The order of levels in a linear-plus-quartic potential in two dimensions

(a) A particle in two dimensions has H = −∇² + V with V = r⁴/4 + r/2 (ħ²/2m = 1). Let E(n, ℓ) be the level with n radial nodes and angular momentum ℓ ≥ 0. Place E(1, 0) among the nodeless levels E(0, ℓ).
(b) As in (a), with V = 2r⁴ + r/2.

Bounds are rounded outwards (lower ones down, upper ones up). Percentages come from the rounded numbers as printed.

(a) Sector ℓ = 0. Here ∇²ψ = ψ″ + ψ′/r, with weight r. The harmonic potential V₀ = 25r²/16 has levels eₙ = (5/4)(4n + 2). Since
  V − V₀ + 8/5 = r⁴/4 − 25r²/16 + r/2 + 8/5 = r(r − 5/3)²(r/4 + 5/6) + (25/48)(r − 392/225)² + 116/6075 ≥ 0
min–max gives E(1, 0) ≥ 15/2 − 8/5 = 59/10.

Take φ = r² e^(−3r) and the orthogonal χ = (r − 1)φ. Matrix elements are taken as (g, Hh) = ∫(g′h′ + Vgh). Averaging over the normalized φ², ⟨rⁿ⁺¹⟩/⟨rⁿ⟩ = (n + 6)/6, so ⟨1/r²⟩ = 9/5, ⟨1/r⟩ = 6/5, ⟨r⟩ = 1, ⟨r²⟩ = 7/6, ⟨r³⟩ = 14/9, ⟨r⁴⟩ = 7/3, ⟨r⁵⟩ = 35/9 and ⟨r⁶⟩ = 385/54. Then
  (φ, Hφ) = ⟨r⁴/4 + r/2 + 9 − 12/r + 4/r²⟩ = 7/12 + 1/2 + 9 − 72/5 + 36/5 = 173/60
  (φ, Hχ) = ⟨r⁵/4 − r⁴/4 + r²/2 + 17r/2 − 24 + 18/r − 4/r²⟩ = 35/36 − 7/12 + 7/12 + 17/2 − 24 + 108/5 − 36/5 = −23/180
  (χ, Hχ) = ⟨r⁶/4 − r⁵/2 + r⁴/4 + r³/2 + 8r² − 71r/2 + 48 − 24/r + 4/r²⟩ = 385/216 − 35/18 + 7/12 + 7/9 + 28/3 − 71/2 + 48 − 144/5 + 36/5 = 1547/1080
  ‖χ‖² = ⟨r² − 2r + 1⟩ = 7/6 − 2 + 1 = 1/6
The Ritz values solve (E − 173/60)(E − 1547/180) = 529/5400, so E(0, 0) ≤ 1033/180 − √((257/90)² + 529/5400) < 2.87 and E(1, 0) ≤ 1033/180 + √((257/90)² + 529/5400) < 8.62.

Sector ℓ = 1, where ψ = rf(r) times a harmonic and the weight is r³. The state f = e^(−a²r²/2) has ⟨rⁿ⁺²⟩/⟨rⁿ⟩ = (n + 4)/(2a²) and ⟨r⟩ = 3√π/(4a), and kinetic energy 2a². So ⟨H⟩ = 2a² + 3/(2a⁴) + 3√π/(8a), which has a minimum near a = 1.09, and a = 9/8 gives E(0, 1) ≤ 81/32 + 2048/2187 + √π/3 < 4.06.

Sector ℓ = 3, where ψ = r³f(r) times a harmonic and the weight is r⁷. Here H ≥ inf U with U = V + div W − W² and div W = W′ + 7W/r. For W = 12r²/25 + 23/25,
  div W = 108r/25 + 161/(25r) and W² = 144r⁴/625 + 552r²/625 + 529/625
  U = 49r⁴/2500 − 552r²/625 + 241r/50 − 529/625 + 161/(25r)
  r(U − 131/15) = 49r⁵/2500 − 552r³/625 + 241r²/50 − 17962r/1875 + 161/25 = (r − 2)²[(49/2500)r(r − 2)² + (98/625)(r − 227/98)² + 2239/30625] + (r − 5/3)² + 2r/625 + 26/5625 ≥ 0
so E(0, 3) ≥ 131/15 > 8.73.

So E(0, 1) < E(1, 0) < E(0, 3), with 5.90 ≤ E(1, 0) ≤ 8.62, a width of 57% of its numerical height above E(0, 0). These bounds don't place E(0, 2). Numerically (uncertified), E(1, 0) ≈ 6.656, E(0, 0) ≈ 1.922, E(0, 1) ≈ 4.023, E(0, 2) ≈ 6.369 and E(0, 3) ≈ 8.927.

(b) Sector ℓ = 0. Here ∇²ψ = ψ″ + ψ′/r, with weight r. The harmonic potential V₀ = 25r²/4 has levels eₙ = (5/2)(4n + 2). Since
  V − V₀ + 13/3 = 2r⁴ − 25r²/4 + r/2 + 13/3 = (r − 5/4)²(2r² + 5r + 17/8) + (r − 1)² + 5/384 ≥ 0
min–max gives E(1, 0) ≥ 15 − 13/3 = 32/3.

Take φ = r² e^(−4r) and the orthogonal χ = (r − 3/4)φ. Averaging over the normalized φ², ⟨rⁿ⁺¹⟩/⟨rⁿ⟩ = (n + 6)/8, so ⟨1/r²⟩ = 16/5, ⟨1/r⟩ = 8/5, ⟨r⟩ = 3/4, ⟨r²⟩ = 21/32, ⟨r³⟩ = 21/32, ⟨r⁴⟩ = 189/256, ⟨r⁵⟩ = 945/1024 and ⟨r⁶⟩ = 10395/8192. Then
  (φ, Hφ) = ⟨2r⁴ + r/2 + 16 − 16/r + 4/r²⟩ = 189/128 + 3/8 + 16 − 128/5 + 64/5 = 3233/640
  (φ, Hχ) = ⟨2r⁵ − 3r⁴/2 + r²/2 + 125r/8 − 32 + 18/r − 3/r²⟩ = 945/512 − 567/512 + 21/64 + 375/32 − 32 + 144/5 − 48/5 = −19/1280
  (χ, Hχ) = ⟨2r⁶ − 3r⁵ + 9r⁴/8 + r³/2 + 61r²/4 − 1527r/32 + 48 − 18/r + 9/(4r²)⟩ = 10395/4096 − 2835/1024 + 1701/2048 + 21/64 + 1281/128 − 4581/128 + 48 − 144/5 + 36/5 = 31677/20480
  ‖χ‖² = ⟨r² − 3r/2 + 9/16⟩ = 21/32 − 9/8 + 9/16 = 3/32
The Ritz values solve (E − 3233/640)(E − 10559/640) = 361/153600, so E(0, 0) ≤ 431/40 − √((3663/640)² + 361/153600) < 5.06 and E(1, 0) ≤ 431/40 + √((3663/640)² + 361/153600) < 16.50.

Sector ℓ = 1, where ψ = rf(r) times a harmonic and the weight is r³. The state f = e^(−a²r²/2) has ⟨rⁿ⁺²⟩/⟨rⁿ⟩ = (n + 4)/(2a²) and ⟨r⟩ = 3√π/(4a), and kinetic energy 2a². So ⟨H⟩ = 2a² + 12/a⁴ + 3√π/(8a), which has a minimum near a = 1.53, and a = 3/2 gives E(0, 1) ≤ 9/2 + 64/27 + √π/4 = 371/54 + √π/4 < 7.32.

Sector ℓ = 3, where ψ = r³f(r) times a harmonic and the weight is r⁷. Here H ≥ inf U with U = V + div W − W² and div W = W′ + 7W/r. For W = 23r²/20 + 4r/5 + 1/2,
  div W = 207r/20 + 32/5 + 7/(2r) and W² = 529r⁴/400 + 46r³/25 + 179r²/100 + 4r/5 + 1/4
  U = 271r⁴/400 − 46r³/25 − 179r²/100 + 201r/20 + 123/20 + 7/(2r)
  r(U − 36119/2160) = 271r⁵/400 − 46r⁴/25 − 179r³/100 + 201r²/20 − 4567r/432 + 7/2 = (r − 5/3)²[(271/400)r(r − 1)² + (133/75)(r − 5/6)² + r/1800 + 7/864] + (49/864)(r − 1)² ≥ 0
so E(0, 3) ≥ 36119/2160 > 16.72.

So E(0, 1) < E(1, 0) < E(0, 3), with 10.66 ≤ E(1, 0) ≤ 16.50, a width of 64% of its numerical height above E(0, 0). These bounds don't place E(0, 2). Numerically (uncertified), E(1, 0) ≈ 12.470, E(0, 0) ≈ 3.274, E(0, 1) ≈ 7.242, E(0, 2) ≈ 11.778 and E(0, 3) ≈ 16.775.